Strictly correlated electrons in Br⁸⁺ 1s² (2s,2p)⁸ (3s,3p)⁸ 3d⁹

In the continuum and atomic units, Br⁸⁺ is given a spherical model density ρ by Slater's rules, with ζ rounded to two decimals. Each shell's radial distribution is ∝ r²ⁿ exp(−2ζr): 1s² has n = 1, ζ = 35 − 0.3 = 34.7; (2s,2p)⁸ has n = 2, ζ = (35 − 7·0.35 − 2·0.85)/2 → 15.43; (3s,3p)⁸ has n = 3, ζ = (35 − 7·0.35 − 8·0.85 − 2)/3 → 7.92; 3d⁹ has n = 3, ζ = (35 − 8·0.35 − 18)/3 → 4.73. Pairs at distance d repel with w = 1/d. V is the least mean repulsion of any plan, a joint distribution of the 27 positions with density ρ.

Bounds on V and on integrals are rounded outwards (lower ones down, upper ones up), and percentages come from the printed numbers unless stated otherwise. The tangent's constant term is rounded down, and each ⟨1/r⟩_k is rounded up.

Per electron, the shells have
shell | ⟨1/r⟩ | ⟨r⟩ | ⟨r²⟩ | mean 1/d with itself and later shells
1s | 34.7 | 0.0432 | 0.00249 | 21.69, 7.550, 2.640, 1.577
2sp | 7.71 | 0.162 | 0.0315 | 5.605, 2.589, 1.572
3sp | 2.64 | 0.442 | 0.223 | 2.044, 1.460
3d | 1.58 | 0.740 | 0.626 | 1.221
The Hartree energy is U = ½∬ρρ/d ≈ 2·21.69 + 16·7.550 + 16·2.640 + 18·1.577 + 32·5.605 + 64·2.589 + 72·1.572 + 32·2.044 + 72·1.460 + 40.5·1.221 ≈ 913. The unrounded terms give 913.101, which is used below.

For a closed-form bound, project each position stereographically to a unit vector X in four dimensions, with r = 0.21 on the equator. Then 1/d = cc′/|X − X′| for c² = 0.42/(0.0441 + r²). By its tangent in |X − X′|² near 1.45², 1/|X − X′| is at least 0.7064 + 0.328 X·X′. The pair sums are squares of Σc and ΣcX less self-terms, and a mean square is at least the squared mean. With ∫ρc ≥ 45.55, ∫ρc² ≤ 94.04 and |∫ρcX| ≥ 0.74, this gives V ≥ ½[0.7064(45.55² − 94.04) + 0.328(0.74² − 94.04)] ≥ 684.

A simple plan puts electron k in the k-th concentric shell of unit charge, in a random direction. By Newton's theorem it sees the inner ones as central charges, so V ≤ Σ(k − 1)⟨1/r⟩_k ≤ 1·20.6 + 2·13.4 + 3·10.2 + 4·8.38 + 5·7.19 + 6·6.27 + 7·5.52 + 8·4.86 + 9·4.28 + 10·3.77 + 11·3.33 + 12·2.98 + 13·2.70 + 14·2.47 + 15·2.28 + 16·2.11 + 17·1.96 + 18·1.83 + 19·1.70 + 20·1.58 + 21·1.47 + 22·1.36 + 23·1.25 + 24·1.13 + 25·0.992 + 26·0.792 ≤ 842.

Upper bounds. The mean number N(r) within r is 1, 2, … at r = 0.0371, 0.0628, 0.0879, 0.110, 0.130, 0.149, 0.170, 0.193, 0.219, 0.250, 0.283, 0.318, 0.354, 0.388, 0.423, 0.457, 0.493, 0.529, 0.568, 0.611, 0.657, 0.709, 0.770, 0.844, 0.942, 1.09. Cut ρ into 2700 thin shells of equal weight, deal them into 100 equally likely configurations, optimize each one's angles and rotate it at random. Placing electrons at N(r) = t, 1 + t, 2 + t, … for 0 < t < 1 gives V ≤ 766.86, the zigzag t, 2 − t, 2 + t, 4 − t, 4 + t, … gives 765.39, and annealing the deal gives 765.09 (33 s).

Lower bounds. Suppose w ≥ g = u(r) + u(r′) + Σ_{l≤L} K_l(r, r′) P_l(cos θ) at all radii and mutual angles θ, where each kernel K_l is positive semidefinite. Summed over all pairs and self-pairs, its term is a sum of squared multipole moments, which average at least those of ρ (zero for l > 0). So V ≥ 26∫ρu + ½∬ρρK₀ − ½Σ∫ρK_l(r, r). A semidefinite program finds g in 22 radial splines, and interval arithmetic checks it everywhere, lowering it slightly where needed. Gaps to the best plan are relative to U − V ≈ 148:
L | unknowns | V ≥ | gap | time | g at r = r′ = 0.37
0 | 253 | 590.65 | 118% | 11 s | 1.35
1 | 506 | 731.37 | 23% | 22 s | 1.91 + 0.84 cos θ
2 | 759 | 754.97 | 6.8% | 26 s | 2.08 + 1.08 cos θ + 0.36 P₂
3 | 1012 | 763.10 | 1.3% | 30 s | 2.19 + 1.30 cos θ + 0.60 P₂ + 0.20 P₃
4 | 1265 | 764.34 | 0.51% | 36 s | 2.24 + 1.39 cos θ + 0.73 P₂ + 0.30 P₃ + 0.07 P₄
6 | 1771 | 764.47 | 0.42% | 51 s | 2.25 + 1.41 cos θ + 0.76 P₂ + 0.33 P₃ + 0.10 P₄ + 0.01 P₅
8 | 2277 | 764.50 | 0.40% | 80 s | 2.25 + 1.42 cos θ + 0.76 P₂ + 0.33 P₃ + 0.10 P₄ + 0.02 P₅
Terms of g under 0.005 in size are left out.

So 764.50 ≤ V ≤ 765.09, and rounding outwards, −148.61 ≤ V − U ≤ −148.01. What follows is uncertified. In the best plan, multipole fluctuations account for 4% of the unrounded gap (l = 1), 6% (l = 2), 7% (l = 3), 5% (l = 4), 4% (l = 5), 3% (l = 6) and 3% (l = 7). The rest is any other l, w − g on the plan's pairs, and discretization. The point-charge-plus-continuum model of V − U, −1.451∫ρ^(4/3) + 0.005317∫|∇ρ|²/ρ^(4/3) ≈ −154.35 + 6.33 = −148.02, lies inside that bracket.

The bound's derivative approximates the Kantorovich potential v = δV/δρ; a trap −v would balance the repulsion. The last three columns are averages over the best plan, for an electron at r and for the count within r:
r | N(r) | ρ | v − v(1.4) | r² × outward force | distance to nearest neighbour | count's variance
0.016 | 0.20 | 8879 | 103 | 0.05 | 0.076 | 0.2
0.027 | 0.59 | 4319 | 101 | 0.19 | 0.067 | 0.2
0.098 | 3.45 | 381 | 78.3 | 2.69 | 0.10 | 0.4
0.16 | 6.52 | 149 | 63.5 | 5.23 | 0.14 | 0.5
0.23 | 9.36 | 51 | 51.3 | 7.85 | 0.19 | 1.1
0.32 | 12.04 | 22 | 40.1 | 10.71 | 0.25 | 0.7
0.42 | 14.92 | 13 | 31.2 | 13.57 | 0.32 | 0.7
0.52 | 17.75 | 7.9 | 24.5 | 16.02 | 0.38 | 0.6
0.64 | 20.65 | 4.1 | 18.3 | 18.36 | 0.45 | 0.8
0.81 | 23.56 | 1.6 | 11.8 | 20.89 | 0.59 | 0.9
1.2 | 26.41 | 0.17 | 2.87 | 23.72 | 0.85 | 0.3
1.4 | 26.80 | 0.046 | 0 | 24.49 | 1.0 | 0.2

How closely the rounded series for g follow w at r = r′ = 0.37 (rounded and not yet lowered, they can slightly exceed it):
θ | w | L = 1 | L = 2 | L = 4 | L = 8
15° | 10.35 | 2.72 | 3.45 | 4.53 | 4.65
30° | 5.22 | 2.64 | 3.24 | 4.00 | 4.06
45° | 3.53 | 2.50 | 2.93 | 3.32 | 3.34
60° | 2.70 | 2.33 | 2.58 | 2.69 | 2.69
75° | 2.22 | 2.13 | 2.22 | 2.21 | 2.22
90° | 1.91 | 1.91 | 1.90 | 1.90 | 1.91
105° | 1.70 | 1.69 | 1.66 | 1.70 | 1.70
120° | 1.56 | 1.49 | 1.50 | 1.56 | 1.56
150° | 1.40 | 1.18 | 1.37 | 1.40 | 1.39
180° | 1.35 | 1.07 | 1.36 | 1.35 | 1.34

Each program's dual is a relaxed pair distribution. In any plan 27 + 2⟨Σ_{i<j} P_l(cos θ)⟩ is a mean square, but these distributions need to keep it nonnegative only for l ≤ L:
l | L = 1 | L = 2 | L = 4 | L = 8 | plan
1 | 0.2 | 0.2 | 0.2 | 0.2 | 0.3
2 | −313 | 1.8 | 1.2 | 1.3 | 1.1
3 | 63 | −300 | 4 | 4 | 4
4 | 271 | 245 | 6 | 7 | 9
5 | −16 | 5 | −57 | 20 | 16
6 | −160 | 216 | 136 | 102 | 88